Stretching zero-point energy of methyl glycolate

Consider the 6 bonds to hydrogen of methyl glycolate (SMILES COC(=O)CO), with the dihedrals O(terminal)–C–C–O near 0°, C–C–O–H near 0° and O–C–O–C near 0°, leaving out all other motion: 1 and 2 are C–H (1.109 Å, a = 1.97 Å⁻¹); 3 is O–H (0.973 Å, a = 2.39 Å⁻¹); 4 is C–H (1.097 Å, a = 1.92 Å⁻¹); 5 and 6 are C–H (1.100 Å, a = 1.94 Å⁻¹). With Δrᵢ a bond's extension and aᵢ its Morse parameter, let xᵢ = aᵢΔrᵢ ∈ ℝ, pᵢ = −i∂/∂xᵢ and yᵢ = 1 − exp(−xᵢ). Wilson's kinetic matrix and B3LYP/def2-SVP force constants, rounded and without couplings under 0.4%, give symmetric matrices g and f. In cm⁻¹, H = p·gp + y·fy, with

p·gp = 70.4(p₁² + p₂²) + 102p₃² + 66.8p₄² + 68.2(p₅² + p₆²) − 3p₁p₂ − 3.6(p₄p₅ + p₄p₆) − 3.4p₅p₆,
y·fy = 32400(y₁² + y₂²) + 34100y₃² + 37400y₄² + 35600(y₅² + y₆²) + 960y₁y₂ − 300(y₁y₃ + y₂y₃) + 390y₅y₆.

Bound its lowest eigenvalue E. All claims are about this model, not about experiment.

Bounds, including any figure marked "at least", are rounded outwards (lower ones down, upper ones up); within lower bounds, ε and d·η/2 are rounded up, and the bonds' energies down. The percentages below come from the printed numbers.

Uncoupled, each bond would be a Morse oscillator with energy √(gᵢᵢfᵢᵢ) − gᵢᵢ/4, in all 2·1492.685 + 1839.493 + 1563.907 + 2·1541.128 = 9471.026. Since |2gᵢⱼpᵢpⱼ| ≤ ε(gᵢᵢpᵢ² + gⱼⱼpⱼ²) for ε = |gᵢⱼ|/√(gᵢᵢgⱼⱼ), and likewise for f, paying for the cross terms leaves the shares (0.978, 0.978, 1, 0.946, 0.948, 0.948) of the gᵢᵢ and (0.98, 0.98, 0.99, 1, 0.994, 0.994) of the fᵢᵢ. So E ≥ 2·1461.35 + 1830.14 + 1521.54 + 2·1496.4 = 9267.18, and with one quantum in bond 1 the next level is at least 12086.61.

Completing a square with any vector field F(x) gives p·gp ≥ div F − F·g⁻¹F. Take F = N(y − η) for a matrix N with diagonal d, so that div F = Σdᵢ(1 − yᵢ), and put η = f⁻¹d/2. What remains is a quadratic form, and

E ≥ tr N − d·η/2 whenever f − Nᵀg⁻¹N ⪰ 0.

For N = diag(1501.3, 1501.3, 1857.4, 1538.1, 1521.4, 1521.4) that matrix has the pivots 370, 259, 8.21, 1930, 1150, 8.39, and E ≥ 9440.9 − 108.09. The choice N = √(gf) makes the matrix vanish. Its trace is half the sum of the harmonic frequencies 3010.1, 3029.9, 3052.3, 3146.3, 3193.5, 3730.1, which before their rounding is at least 9581.087. It has d = (1510.03, 1510.03, 1864.99, 1580.33, 1557.85, 1557.85) and η = (0.0231, 0.0231, 0.0275, 0.0211, 0.0218, 0.0218), whose unrounded values give d·η/2 ≤ 111.148.

From above, take the product of exp(−bᵢ(1 − mᵢ)xᵢ + bᵢyᵢ), with b = (21.45, 21.45, 18.28, 23.66, 22.85, 22.85) and means ⟨y⟩ = m = (0.0231, 0.0231, 0.0275, 0.0211, 0.0218, 0.0218). Its energy is 4679.81 (kinetic) + 4680.37 (variances) + 111.17 (m·fm). Ritz's method multiplies it by polynomials in y. Each distance below is to the best opposite bound, 9469.950818 or 9469.950820, relative to the anharmonic correction 111.148.

method | bound | distance | time
N diagonal | ≥ 9332.81 | 123% | 30 ms
N on bonds that meet (14 entries) | ≥ 9459.5 | 9.4% | 20 ms
N full (36 entries) | ≥ 9469.939 | 0.011% | 9 ms
degree 0 (1 function) | ≤ 9471.4 | 1.3% | 30 ms
degree 2 (28 functions) | ≤ 9469.973 | 0.020% | 30 ms
degree 4 (210 functions) | ≤ 9469.950853 | 3.1×10⁻⁵% | 50 ms
degree 6 (924 functions) | ≤ 9469.950820 | 1.8×10⁻⁶% | 70 ms

Temple's inequality, with the variance 0.002205 at degree 6 and the next level's bound 12086.61, gives E ≥ 9469.950818. That beats the full N. So 9469.950818 ≤ E ≤ 9469.950820 for methyl glycolate, and the uncoupled value is too high by at least 1.0.

Forcing some entries of N to zero, and maximizing its trace again, shows what the 5 kinds of pair with the largest |NᵢⱼNⱼᵢ| are worth; the loss is the fall in the lower bound. Couplings are relative to the geometric mean of the diagonal, and the correlation of the y's is the Ritz state's.

pairs | bonds | in g | in f | correlation | loss
(4,5) (4,6) | C–H, C–H | −0.027 | 0 | −0.013 | 58
(5,6) | C–H, C–H | −0.025 | 0.005 | −0.015 | 30
(1,2) | C–H, C–H | −0.021 | 0.015 | −0.018 | 9.6
(1,3) (2,3) | C–H, O–H | 0 | −0.005 | 0.002 | 10
(1,4) (2,4) | C–H, C–H | 0 | 0 | −1×10⁻¹¹ | <0.3

For other masses, recalculate the full N, and the Ritz value at degree 6 with b and m adapted to the new g. A deuteron on bond 1 makes g₁₁ = 37.97 and 9076.713 ≤ E ≤ 9076.725. A deuteron on bond 3 makes g₃₃ = 54.26 and 8977.231 ≤ E ≤ 8977.243. A deuteron on bond 4 makes g₄₄ = 35.99 and 9056.895 ≤ E ≤ 9056.908. A deuteron on bond 5 makes g₅₅ = 36.75 and 9063.068 ≤ E ≤ 9063.081. In this model deuterium therefore prefers bond 3 (O–H), by at least 79 cm⁻¹.

Gaps and ratios use the printed bounds unless stated. Intermediate decimals and uncertified values are each rounded from full precision. The final lower bound is from Temple's inequality.